Charge transfer with three strictly correlated electrons on 7 sites of a square lattice

A finite lattice model has three electrons, at most two per site. The sites are A (0,0), B (1,0), C (1,2), D (3,2), E (1,3), F (2,3), G (1,4). The Coulomb pair energy 120/r is rounded to w = 120, 85, 60, 54, 42, 40, 38, 33, 30, 29 at squared distances r² = 1, 2, 4, 5, 8, 9, 10, 13, 16, 17. A pair on one site has w = 240. For 0 ≤ x ≤ 0.6 the mean occupations are ρ = A 1.3 − x, B 0.8 − x, C 0.6 − x, D x, E 0.1 + x, F 0.2, G x. A plan is a mixture of configurations (lists of occupied sites) with these means, and V(x) is the least mean repulsion of any plan.

The pair energies are
    A   B   C   D   E   F   G
A 240 120  54  33  38  33  29
B     240  60  42  40  38  30
C         240  60 120  85  60
D             240  54  85  42
E                 240 120 120
F                     240  85
G                         240

Lower bounds. For a potential u on the sites, let c be the least of repulsion minus summed u over the 77 configurations. Averaging over a plan gives V(x) ≥ c + Σ u_i ρ_i(x), a line of slope u_D + u_E + u_G − u_A − u_B − u_C. Each u below is optimal at the stated x, and a configuration that attains c is in brackets.
1. At x = 0, u = (301, 187, 55, 13, 19, 12, 0) has c = 480 − 789 = −309 (AAB) and Σuρ = 578.2 − 511x, so V ≥ 269.2 − 511x.
2. At x = 0.6, u = (0, 3, 58, 29, 112, 72, 91) has c = 125 − 141 = −16 (ADE) and Σuρ = 62.8 + 171x, so V ≥ 46.8 + 171x.
3. Lines 1 and 2 cross at x ≈ 0.33, where u = (70, 77, 43, 4, 21, 14, 0) has c = 198 − 168 = 30 (ABE) and Σuρ = 183.3 − 165x, so V ≥ 213.3 − 165x.
4. Lines 1 and 3 cross at x ≈ 0.16, where u = (205, 91, 55, 4, 19, 12, 0) has c = 348 − 465 = −117 (AAC) and Σuρ = 376.6 − 328x, so V ≥ 259.6 − 328x.
5. Lines 2 and 3 cross at x ≈ 0.50, where u = (67, 73, 39, 0, 80, 43, 59) has c = 198 − 220 = −22 (ABE) and Σuρ = 185.5 − 40x, so V ≥ 163.5 − 40x.
6. Lines 1 and 4 cross at x ≈ 0.05, where u = (214, 100, 55, 13, 19, 12, 0) has c = 348 − 483 = −135 (AAC) and Σuρ = 395.5 − 337x, so V ≥ 260.5 − 337x.
7. Lines 3 and 4 cross at x ≈ 0.28, where u = (192, 77, 43, 4, 21, 14, 0) has c = 306 − 398 = −92 (AAF) and Σuρ = 341.9 − 287x, so V ≥ 249.9 − 287x.
8. Lines 3 and 5 cross at x ≈ 0.40, where u = (66, 73, 39, 0, 49, 42, 28) has c = 198 − 188 = 10 (ABE) and Σuρ = 180.9 − 101x, so V ≥ 190.9 − 101x.
9. Lines 2 and 5 cross at x ≈ 0.55, where u = (0, 6, 58, 19, 99, 62, 78) has c = 143 − 136 = 7 (ACG) and Σuρ = 61.9 + 132x, so V ≥ 68.9 + 132x.
10. Lines 4 and 7 cross at x ≈ 0.24, where u = (194, 79, 43, 4, 19, 12, 0) has c = 306 − 400 = −94 (AAF) and Σuρ = 345.5 − 293x, so V ≥ 251.5 − 293x.
11. Lines 5 and 8 cross at x ≈ 0.45, where u = (67, 73, 39, 0, 50, 43, 29) has c = 198 − 190 = 8 (ABE) and Σuρ = 182.5 − 100x, so V ≥ 190.5 − 100x.
12. Lines 4 and 10 cross at x ≈ 0.23, where u = (205, 90, 54, 4, 19, 12, 0) has c = 348 − 464 = −116 (AAC) and Σuρ = 375.2 − 326x, so V ≥ 259.2 − 326x.

Upper bounds. At both ends, and wherever the highest line changes, a plan attains it:
x = 0: 0.4 ABC + 0.2 AAC + 0.2 ABF + 0.1 AAB + 0.1 ABE costs 0.4·234 + 0.2·348 + 0.2·191 + 0.1·480 + 0.1·198 = 269.2.
Lines 1 and 6, x = 8.7/174 = 0.05: 0.35 ABC + 0.2 AAC + 0.2 ABF + 0.15 ABE + 0.05 AAD + 0.05 ABG costs 0.35·234 + 0.2·348 + 0.2·191 + 0.15·198 + 0.05·306 + 0.05·179 = 243.65.
Lines 6 and 4, x = 0.9/9 = 0.1: 0.2 AAC + 0.2 ABC + 0.2 ABE + 0.2 ABF + 0.1 ABG + 0.1 ACD costs 0.2·348 + 0.2·234 + 0.2·198 + 0.2·191 + 0.1·179 + 0.1·147 = 226.8.
Lines 4 and 12, x = 0.4/2 = 0.2: 0.3 ABE + 0.2 ABF + 0.2 ACD + 0.1 AAC + 0.1 ABG + 0.1 ACG costs 0.3·198 + 0.2·191 + 0.2·147 + 0.1·348 + 0.1·179 + 0.1·143 = 194.
Lines 12 and 10, x = 7.7/33 = 7/30: 1/3 ABE + 7/30 ACD + 2/15 ABF + 2/15 ACG + 0.1 ABG + 1/15 AAF costs (1/3)·198 + (7/30)·147 + (2/15)·191 + (2/15)·143 + 0.1·179 + (1/15)·306 = 2747/15.
Lines 10 and 7, x = 1.6/6 = 4/15: 11/30 ABE + 1/6 ABF + 1/6 ACD + 1/6 ACG + 0.1 ADG + 1/30 AAF costs (11/30)·198 + (1/6)·191 + (1/6)·147 + (1/6)·143 + 0.1·104 + (1/30)·306 = 5201/30.
Lines 7 and 3, x = 36.6/122 = 0.3: 0.3 ABE + 0.2 ABF + 0.2 ACG + 0.1 ACD + 0.1 ADE + 0.1 ADG costs 0.3·198 + 0.2·191 + 0.2·143 + 0.1·147 + 0.1·125 + 0.1·104 = 163.8.
Lines 3 and 8, x = 22.4/64 = 0.35: 0.25 ADE + 0.2 ABE + 0.2 ABF + 0.2 ACG + 0.1 ADG + 0.05 BCG costs 0.25·125 + 0.2·198 + 0.2·191 + 0.2·143 + 0.1·104 + 0.05·150 = 155.55.
Lines 8 and 11, x = 0.4: 0.3 ADE + 0.2 ABE + 0.2 ACG + 0.1 ABF + 0.1 ADG + 0.1 BFG costs 0.3·125 + 0.2·198 + 0.2·143 + 0.1·191 + 0.1·104 + 0.1·153 = 150.5.
Lines 11 and 5, x = 27/60 = 0.45: 0.35 ADE + 0.2 ABE + 0.15 ACG + 0.15 BFG + 0.1 ADG + 0.05 AFG costs 0.35·125 + 0.2·198 + 0.15·143 + 0.15·153 + 0.1·104 + 0.05·147 = 145.5.
Lines 5 and 9, x = 94.6/172 = 0.55: 0.45 ADE + 0.2 BEG + 0.15 AFG + 0.1 ADG + 0.05 ACG + 0.05 BFG costs 0.45·125 + 0.2·190 + 0.15·147 + 0.1·104 + 0.05·143 + 0.05·153 = 141.5.
Lines 9 and 2, x = 22.1/39 = 17/30: 13/30 ADE + 7/30 BEG + 0.2 AFG + 0.1 ADG + 1/30 CDG costs (13/30)·125 + (7/30)·190 + 0.2·147 + 0.1·104 + (1/30)·162 = 143.7.
x = 0.6: 0.4 ADE + 0.2 AFG + 0.2 BEG + 0.1 ADG + 0.1 DEG costs 0.4·125 + 0.2·147 + 0.2·190 + 0.1·104 + 0.1·216 = 149.4.
Mixing neighbouring plans attains it in between, so V is exact throughout. Its greatest sag below its end-to-end chord is 45.5, and relative to that the largest gap was 125% with 2 lines, 44% with 3, 27% with 4, 6.8% with 5 to 7, 1.2% with 8, 0.40% with 9 and 0.14% with 10 or 11.

At a kink two potentials are optimal, so their difference stops a combination of counts n from fluctuating:
x | slope | in every optimal plan
0.05 | −511 → −337 | n(AB) = 2
0.1 | −337 → −328 | n(ABD) = 2
0.2 | −328 → −326 | n(BC) = 1
7/30 | −326 → −293 | n(ABC) = 2
4/15 | −293 → −287 | n(EF) − n(AB) = −1
0.3 | −287 → −165 | n(A) = 1
0.35 | −165 → −101 | n(EFG) = 1
0.4 | −101 → −100 | n(BCD) = 1
0.45 | −100 → −40 | n(EG) = 1
0.55 | −40 → 132 | n(AB) = 1
17/30 | 132 → 171 | 13n(EG) + 10n(DF) − 3n(B) = 23, and also n(ABC) = 1
For any bias b between −511 and −337, V(x) − bx is least at x = 0.05.